Weighted clusters for the spin-1 bilinear-biquadratic model on a modulated square lattice, J = (0.6, 0.5, 1), b = 1.5

Spins 1 sit on an infinite square lattice with a periodic pattern of couplings. Its 2D cell has three sites (A1, A2, B), and A2(0,1) is A2 shifted by (0,1) cells. Each cell's six bonds form three symmetry classes:
class 1, J₁ = 0.6: A1–B, A2–B (making three-site paths)
class 2, J₂ = 0.5: A1–A2(0,1), A1–A2(−1,1) (making chains)
class 3, J₃ = 1: A1–B(−1,0), A2–B(−1,0) (making three-site paths)
H = Σ J [Sᵢ·Sⱼ + b (Sᵢ·Sⱼ)²] counts each bond once, with b = 1.5 and ħ = 1. Bound the ground-state energy per site, e.

Bounds are rounded outwards (lower ones down, upper ones up). Unless stated otherwise, gaps and percentages come from the printed numbers.

Let c₁, c₂, c₃ be the means of ⟨S·S⟩ over each class and q₁, q₂, q₃ those of ⟨(S·S)²⟩ over each class. Then e = 0.4 c₁ + (1/3)c₂ + (2/3)c₃ + 0.6 q₁ + 0.5 q₂ + q₃. One bond has S·S = −2, −1, 1 at total spin 0, 1, 2, with levels 2.4, 0.3, 1.5 in class 1; 2, 0.25, 1.25 in class 2; 4, 0.5, 2.5 in class 3. Term by term, e ≥ (2/3) × 0.3 + (2/3) × 0.25 + (2/3) × 0.5 = 0.7000.

Any state bounds e from above. These repeat a unit along the given cell vectors, perhaps with commuting or disjoint gates on top, so that interval arithmetic can evaluate them on the infinite lattice.
optimized unit | repeated by | e ≤
three unentangled spins | (1,0) (0,1) | 2.1 + 10⁻⁶
one 9-site cluster | (2,−1) (1,1) | 1.7440
two 9-site clusters joined by six 3-site gates | (2,1) (2,−2) | 1.7184

For Anderson's cluster bound, spread one cell's total couplings, 1.2 for c₁, 1 for c₂, 2 for c₃, 1.8 for q₁, 1.5 for q₂ and 3 for q₃, over the matching terms in a cluster, to make an operator W. Averaged over its symmetry copies, ⟨W⟩ = 3e in the ground state, so e ≥ λ/3 for its lowest eigenvalue λ. The weights can be tuned, and other terms added with weights that cancel over equivalent places, since neither changes that average. These are five of 38 clusters tried with tuned weights, each the best trade-off of bound and simplicity in its size range, except IV, picked as a weaker contrast:
I, a square with one of its eight neighbours: A1, B, A1(1,0), A2(0,1), A2(1,0)
II, A1 with three of its four neighbours and two further sites: A1, A2(0,1), B(−1,0), B, A1(1,0), A2
III, a class-1 bond with its six neighbours: A1, B, A1(1,0), A2(0,1), A2, B(−1,0), A2(−1,1), A2(1,0)
IV, a square with two of its eight neighbours and two further sites: A1, B, A2, B(−1,0), A1(0,−1), A2(−1,1), B(0,−1), B(−1,1)
V, B with its four neighbours and five further sites: B, A1, A2, B(−1,0), A1(1,0), A2(1,0), A2(0,1), A1(1,−1), A1(0,−1), A2(−1,1)

The table has certified lower bounds on e, with the number of free weights in brackets. The gap is from a row's best bound to the best trial state's energy, relative to 1.0816, that state's depth below the infinite-temperature energy 2.8.
cluster | sites | bonds by class | equal weights | tuned weights | added pair terms | added four-site terms | gap | seconds
I | 5 | 1+2+2 | 1.2743 | 1.3593 (4) | none free | none free | 33% | 0.1
II | 6 | 2+2+3 | 1.3363 | 1.4197 (8) | none free | 1.4205 (9) | 28% | 0.2
III | 8 | 2+3+4 | 1.4463 | 1.4979 (12) | 1.5276 (26) | 1.5290 (49) | 18% | 4
IV | 8 | 4+2+2 | 1.2657 | 1.3127 (2) | 1.3580 (6) | none free | 33% | 0.8
V | 10 | 2+6+4 | 1.5139 | 1.5241 (6) | 1.5444 (16) | not run | 16% | 28
On V, tuned weights close 5.0% of the gap from 1.5139 and added pair terms 9.9%. The 6 sites of II beat the 8 of IV by 0.0625.

Number the sites of V from 1 to 10. Each row's terms share its weight evenly.
for | terms | equal weight | mean in a ground state of that W | tuned weight
c₁ | 1–2, 1–3 | 1.2 | −0.282 | 1.2
c₂ | 2–7, 3–8 | 1/3 | −0.478 | 0.41
c₂ | 2–10, 3–9 | 1/3 | −0.583 | 0.33
c₂ | 5–7, 6–8 | 1/3 | −0.404 | 0.26
c₃ | 1–5, 1–6 | 1 | −0.735 | 0.54
c₃ | 2–4, 3–4 | 1 | −0.621 | 1.46
q₁ | 1–2, 1–3 | 1.8 | 1.118 | 1.8
q₂ | 2–7, 3–8 | 0.5 | 1.090 | 0.68
q₂ | 2–10, 3–9 | 0.5 | 1.057 | 0.49
q₂ | 5–7, 6–8 | 0.5 | 1.087 | 0.33
q₃ | 1–5, 1–6 | 1.5 | 1.025 | 0.93
q₃ | 2–4, 3–4 | 1.5 | 1.038 | 2.07
Equal weights let c₃ be −0.735 on 1–5 but −0.621 on the equivalent 2–4. Tuning gives these two terms the weights 0.27 and 0.73, and both means become −0.657 in a mixture of the tuned W's lowest states. For total Sᶻ = 0, 1, 2, 3, 4, W's lowest levels are 4.5721, 4.5721, 4.5818, 4.6281, 4.7958, and no other sector goes below the least of them. With these rounded weights, interval Cholesky factorization proves W ≥ 4.5720, so e ≥ 1.5240. The table's 1.5241 comes from a separate certificate, with the weights tuned to seven decimals.

That optimum still tells apart operators that the lattice makes equivalent. Added terms equalize the sets (a), (b) and (c) in turn, each the best of up to four tried, using three of the ten further free weights.
set | added terms | mean just before its turn | weight
(a) | S·S on 2–3 | −0.160 | 0.14
(a) | S·S on 5–6 | −0.587 | −0.14
(b) | (S·S)² on 2–3 | 1.316 | 0.14
(b) | (S·S)² on 5–6 | 1.073 | −0.14
(c) | S·S on 2–5, 3–6 | 0.086 | 0.02
(c) | S·S on 7–10, 8–9 | −0.380 | −0.02
The twelve earlier weights are now 1.2, 0.46, 0.38, 0.16, 0.95, 1.05, 1.8, 0.7, 0.56, 0.24, 1.39, 1.61. With this rounding, W ≥ 4.6234, so e ≥ 1.5411, a gain of 0.0171. With unrounded weights, the three steps bring 45%, 42% and 13% of the gain. The table's 1.5444 comes from a separate certificate, with all 16 free weights tuned to seven decimals.

The best lower bound is the table's entry for V with added pair terms, whose certificate isn't printed. So 1.5444 ≤ e ≤ 1.7184, which is 0.3816 to 0.5556 below the unentangled state's 2.1. Diagonalizing 12 sites with periods (2,0) (1,−2) gives an uncertified 1.5737.
uncertified mean | optimum of cluster V | best trial state | difference × coefficient in e
c₁ | −0.3048 | −0.1326 | 0.0689
c₂ | −0.4168 | −0.0929 | 0.1080
c₃ | −0.6534 | −0.7174 | −0.0427
q₁ | 1.1214 | 1.2074 | 0.0516
q₂ | 1.0736 | 1.0811 | 0.0038
q₃ | 1.0313 | 1.0157 | −0.0156
The last column adds up to 0.1740, which is cluster V's gap.

Retuning cluster III, without added terms, at other values of b gives these bounds, beside some of its uncertified means:
b | e ≥ | q₁ | q₂ | q₃
0 | −1.7631 | 2.15 | 2.28 | 2.41
0.5 | −0.2152 | 1.99 | 2.09 | 2.13
1 | 0.7329 | 1.19 | 1.13 | 1.10
2 | 2.2349 | 1.08 | 1.04 | 1.02
2.5 | 2.9596 | 1.05 | 1.03 | 1.01
3.5 | 4.3906 | 1.03 | 1.02 | 1.01
Used as a trial state at another b, the original ground state has energy e + (0.4 q₁ + (1/3)q₂ + (2/3)q₃)(b − 1.5), which can't be below that row's bound. Since e ≤ 1.7184, b = 0.5 gives 0.4 q₁ + (1/3)q₂ + (2/3)q₃ ≤ (−0.2152 − 1.7184)/(−1) ≤ 1.934.